Ground-state phase diagram of the 3-state Potts model on the ruby lattice

The infinite ruby lattice has sites (−1,−1), (2,−1), (1,1), (3,1), (−1,2), (1,3), repeated with periods (5,0) and (0,5), with metric R² = x² + xy + y². Each site has one of 3 colours s, and H = Σ J δ(sᵢ, sⱼ), counting each pair once, with couplings labelled by symmetry class.

class | R² | example | pairs per site
1 | 3 | (2,−1) to (1,1) | 1
2 | 4 | (1,1) to (3,1) | 1
3 | 7 | (4,−1) to (1,1) | 1

Bound the ground-state energy per site, E₀, for all real J₁, J₂ and J₃.

With spatial averages P = ⟨δ(sᵢ, sⱼ)⟩, the energy per site is E = J₁P₁ + J₂P₂ + J₃P₃. An inequality that holds in every state of a small cluster can be averaged over all the cluster's symmetry images. That makes it a linear constraint on these moments in any configuration, periodic or not. Below, a, b, c, … are the values on a cluster's sites, in order, and brackets give the classes of their pairs.

On the right triangle a (2,−1), b (1,1), c (3,1) [ab in class 1; bc in 2; ac in 3], weights 1, −1, 1 give ⟨Σ N²⟩ = 3 − 2P₁ − 2P₂ + 2P₃ ≥ 1, or L₁ = 1 − P₁ − P₂ + P₃ ≥ 0. Here N is the total weight of the sites of one colour, and 3 integers with a given sum have the least Σ N² when as equal as possible.
On the sites of L₁, weights −1, 1, 1 give ⟨Σ N²⟩ = 3 − 2P₁ + 2P₂ − 2P₃ ≥ 1, or L₂ = 1 − P₁ + P₂ − P₃ ≥ 0.
On the sites of L₁, weights 1, 1, −1 give ⟨Σ N²⟩ = 3 + 2P₁ − 2P₂ − 2P₃ ≥ 1, or L₃ = 1 + P₁ − P₂ − P₃ ≥ 0.
On the rectangle a (2,−1), b (4,−1), c (1,1), d (3,1) [ac, bd in 1; ab, cd in 2; ad, bc in 3], unit weights give ⟨Σ N²⟩ = 4 + 4P₁ + 4P₂ + 4P₃ ≥ 4+1+1, or L₄ = −1 + 2P₁ + 2P₂ + 2P₃ ≥ 0.

These, with the obvious P₁ ≥ 0, P₂ ≥ 0 and P₃ ≥ 0, enclose a polytope with 7 vertices. As E is linear, its least value at a vertex bounds E₀ from below.

vertex | k with Lₖ = 0 | P₁ | P₂ | P₃ | E
I | 1, 2, 3 | 1 | 1 | 1 | J₁ + J₂ + J₃
II | 4 | 1/2 | 0 | 0 | J₁/2
III | 1, 3 | 0 | 1 | 0 | J₂
IV | 2, 3 | 0 | 0 | 1 | J₃
V | 4 | 0 | 1/2 | 0 | J₂/2
VI | 4 | 0 | 0 | 1/2 | J₃/2
VII | 1, 2 | 1 | 0 | 0 | J₁

Periodic structures realize these:
I: colour 1 everywhere.
II: colour 1 at (1,1), (−1,2); colour 2 at (−1,−1), (3,1); otherwise colour 3, with periods (5,0), (0,5) (6-site cell).
III: colour 1 where x ≡ 2, 4 mod 5; otherwise colour 2 (6-site cell).
IV: colour 1 at (2,−1), (3,1); colour 2 at (−1,−1), (1,1); otherwise colour 3, with periods (5,0), (0,5) (6-site cell).
V: colour 1 at (−1,−3), (3,1), (−1,4); colour 2 at (−1,−1), (2,−1), (−1,2), (2,4); otherwise colour 3, with periods (5,0), (−5,10) (12-site cell).
VI: colour 1 at (−1,−1), (1,1), (2,4), (3,6); colour 2 at (−1,−3), (1,−2), (3,1), (−1,4); otherwise colour 3, with periods (5,0), (−5,10) (12-site cell).
VII: colour 1 where x − y ≡ 0 mod 3; colour 2 for 1; otherwise colour 3 (18-site cell).

As all 7 are realized, the bound is always exact. A realized vertex is a ground state wherever no adjacent vertex (in brackets) is lower:
I: J₁ + J₃ ≤ 0 (III), J₁ + J₂ ≤ 0 (IV), J₂ + J₃ ≤ 0 (VII).
II: J₂ ≥ J₁ (V), J₃ ≥ J₁ (VI), J₁ ≥ 0 (VII).
III: J₁ + J₃ ≥ 0 (I), J₃ ≥ J₂ (IV), J₂ ≤ 0 (V), J₁ ≥ J₂ (VII).
IV: J₁ + J₂ ≥ 0 (I), J₂ ≥ J₃ (III), J₃ ≤ 0 (VI), J₁ ≥ J₃ (VII).
V: J₁ ≥ J₂ (II), J₂ ≥ 0 (III), J₃ ≥ J₂ (VI).
VI: J₁ ≥ J₃ (II), J₃ ≥ 0 (IV), J₂ ≥ J₃ (V).
VII: J₂ + J₃ ≥ 0 (I), J₁ ≤ 0 (II), J₂ ≥ J₁ (III), J₃ ≥ J₁ (IV).

The last table starts from the box in which each moment has its own range, and admits the Lₖ by cluster size. It counts the region's vertices and those that a structure realizes. The searches whose results were kept took 0.2 s.

inequalities | vertices | realized | relative volume
none | 8 | 4 | 2.09
up to 3 sites | 5 | 4 | 1.04
up to 4 sites | 7 | 7 | 1.00